Building the Kantorovich potential of six electrons on 12 sites of a body-centred cubic lattice

A finite lattice model has six electrons, at most one per site. With coordinates in units of 1/√3, the sites are A (1,4,0), B (2,1,1), C (4,1,1), D (0,3,1), E (1,0,2), F (3,0,2), G (1,2,2), H (3,2,2), J (2,1,3), K (4,3,3), L (3,2,4), M (5,2,4). The Coulomb pair energy 120/r is rounded to w = 120, 104, 73, 63, 60, 48, 46, 42, 35, 35 at squared distances r² = 1, 4/3, 8/3, 11/3, 4, 19/3, 20/3, 8, 35/3, 12. The mean occupations are ρ = A 0.2, B 0.4, C 0.5, D 0.3, E 0.3, F 0.5, G 0.3, H 0.6, J 0.5, K 0.8, L 0.7, M 0.9. A plan is a mixture of configurations (lists of occupied sites) with these means, and V is the least mean repulsion of any plan. No quantum state with these occupations has less.

The pair energies are
   B   C   D   E   F   G   H   J   K   L   M
A 63  48 120  46  42  73  60  48  48  42  35
B    104  73 120 120 120 120 104  60  63  48
C         46  63 120  63 120  73  73  63  63
D             63  48 120  63  60  46  48  35
E                104 104  73 120  48  60  42
F                     73 104 120  63  73  60
G                        104 120  63  73  46
H                            120 120 104  73
J                                 73 120  63
K                                    120 120
L                                        104

Given any potential u on the sites, call a configuration's repulsion minus its sum of u its net energy. If c is the lowest of the 924 net energies, averaging gives V ≥ c + Σ u_i ρ_i. Start from the Hartree potential Σ_{j≠i} w_ij ρ_j, rounded: u = A 301, B 478, C 431, D 325, E 413, F 462, G 463, H 539, J 509, K 449, L 468, M 369. The lowest is ACEGKL, with c = 987 − 301 − 431 − 413 − 463 − 449 − 468 = −1538, so V ≥ −1538 + 2655 = 1117.

If every lowest configuration has at most k electrons in a set S, but ρ(S) > k, raising u on S by δ gains δ(ρ(S) − k), until a fuller configuration ties. Each step scans many sets for an S with a large gain. It lists the configurations that are lowest, then one that ties with them soonest and its present net energy.
1. S = KLM has ρ = 2.4 but gets 2 from ACEGKL. CEGKLM has 3 there, at 1105 − 431 − 413 − 463 − 449 − 468 − 369 = −1488, so δ = 50. Now u = (301, 478, 431, 325, 413, 462, 463, 539, 509, 499, 518, 419), c = −1638, V ≥ 1137.
2. S = HJKM has ρ = 2.8 but gets at most 2 from ACEGKL, CEGKLM. BCDJKM has 3 there, at 1041 − 478 − 431 − 325 − 509 − 499 − 419 = −1620, so δ = 18. Now u = (301, 478, 431, 325, 413, 462, 463, 557, 527, 517, 518, 437), c = −1674, V ≥ 1151.4.
3. S = CFHJKLM has ρ = 4.5 but gets 4 from BCDJKM, CEGKLM. BCJKLM has 5 there, at 1251 − 478 − 431 − 527 − 517 − 518 − 437 = −1657, so δ = 17. Now u = (301, 478, 448, 325, 413, 479, 463, 574, 544, 534, 535, 454), c = −1742, V ≥ 1159.9.
4. S = BEH has ρ = 1.3 but gets 1 from BCDJKM, BCJKLM, CEGKLM, DFHJKM. AEFHLM has 2 there, at 1022 − 301 − 413 − 479 − 574 − 535 − 454 = −1734, so δ = 8. Now u = (301, 486, 448, 325, 421, 479, 463, 582, 544, 534, 535, 454), c = −1750, V ≥ 1162.3.
5. S = BGH has ρ = 1.3 but gets 1 from AEFHLM, BCDJKM, BCJKLM, CEGKLM, DFHJKM. AFGHLM has 2 there, at 1066 − 301 − 479 − 463 − 582 − 535 − 454 = −1748, so δ = 2. Now u = (301, 488, 448, 325, 421, 479, 465, 584, 544, 534, 535, 454), c = −1752, V ≥ 1162.9.
6. S = BCEFHK has ρ = 3.1 but gets at most 3 from AEFHLM, AFGHLM, BCDJKM, BCJKLM, CEGHLM, CEGKLM, DFHJKM. AEFHKL has 4 there, at 1107 − 301 − 421 − 479 − 584 − 534 − 535 = −1747, so δ = 5. Now u = (301, 493, 453, 325, 426, 484, 465, 589, 544, 539, 535, 454), c = −1767, V ≥ 1163.4.
7. S = BFG has ρ = 1.2 but gets 1 from AEFHKL, AEFHLM, BCDJKM, BCJKLM, CEGHLM, CEGKLM, DFHJKM. FGHKLM has 2 there, at 1300 − 484 − 465 − 589 − 539 − 535 − 454 = −1766, so δ = 1. Now u = (301, 494, 453, 325, 426, 485, 466, 589, 544, 539, 535, 454), c = −1768, V ≥ 1163.6.

The lowest configurations can now be mixed into ρ, and such a plan attains the bound:
probability | configuration | repulsion | sum of u
0.2 | BCDJKM | 1041 | 2809
0.2 | BCJKLM | 1251 | 3019
0.2 | FGHKLM | 1300 | 3068
0.1 | AEFHKL | 1107 | 2875
0.1 | AEFHLM | 1022 | 2790
0.1 | CEGHLM | 1155 | 2923
0.1 | DFHJKM | 1168 | 2936
Hence V = 0.2·1041 + 0.2·1251 + 0.2·1300 + 0.1·1107 + 0.1·1022 + 0.1·1155 + 0.1·1168 = 1163.6, which is 163.37 below the mean field, Σ_{i<j} w_ij ρ_i ρ_j = 1326.97. Relative to that 163.37, the gap was 29% initially, 7.5% after step 2, 0.80% after step 4 and 0.12% after step 6.

Other starting points would have given:
trial potential | u, rounded | lowest | V ≥ | gap
zero | 0, 0, 0, 0, 0, 0, 0, 0, 0, 0, 0, 0 | ACDELM | 878 | 175%
the Fermi–Amaldi potential, 5/6 of Σ_{j≠i} w_ij ρ_j | 251, 398, 359, 271, 344, 385, 386, 449, 424, 374, 390, 307 | ACEGKL | 1094.6 | 42%
the potential of ρ less the one unit of charge nearest the site (its own first) | 231, 406, 371, 250, 329, 402, 379, 491, 449, 425, 432, 357 | AFGHLM | 1139.3 | 15%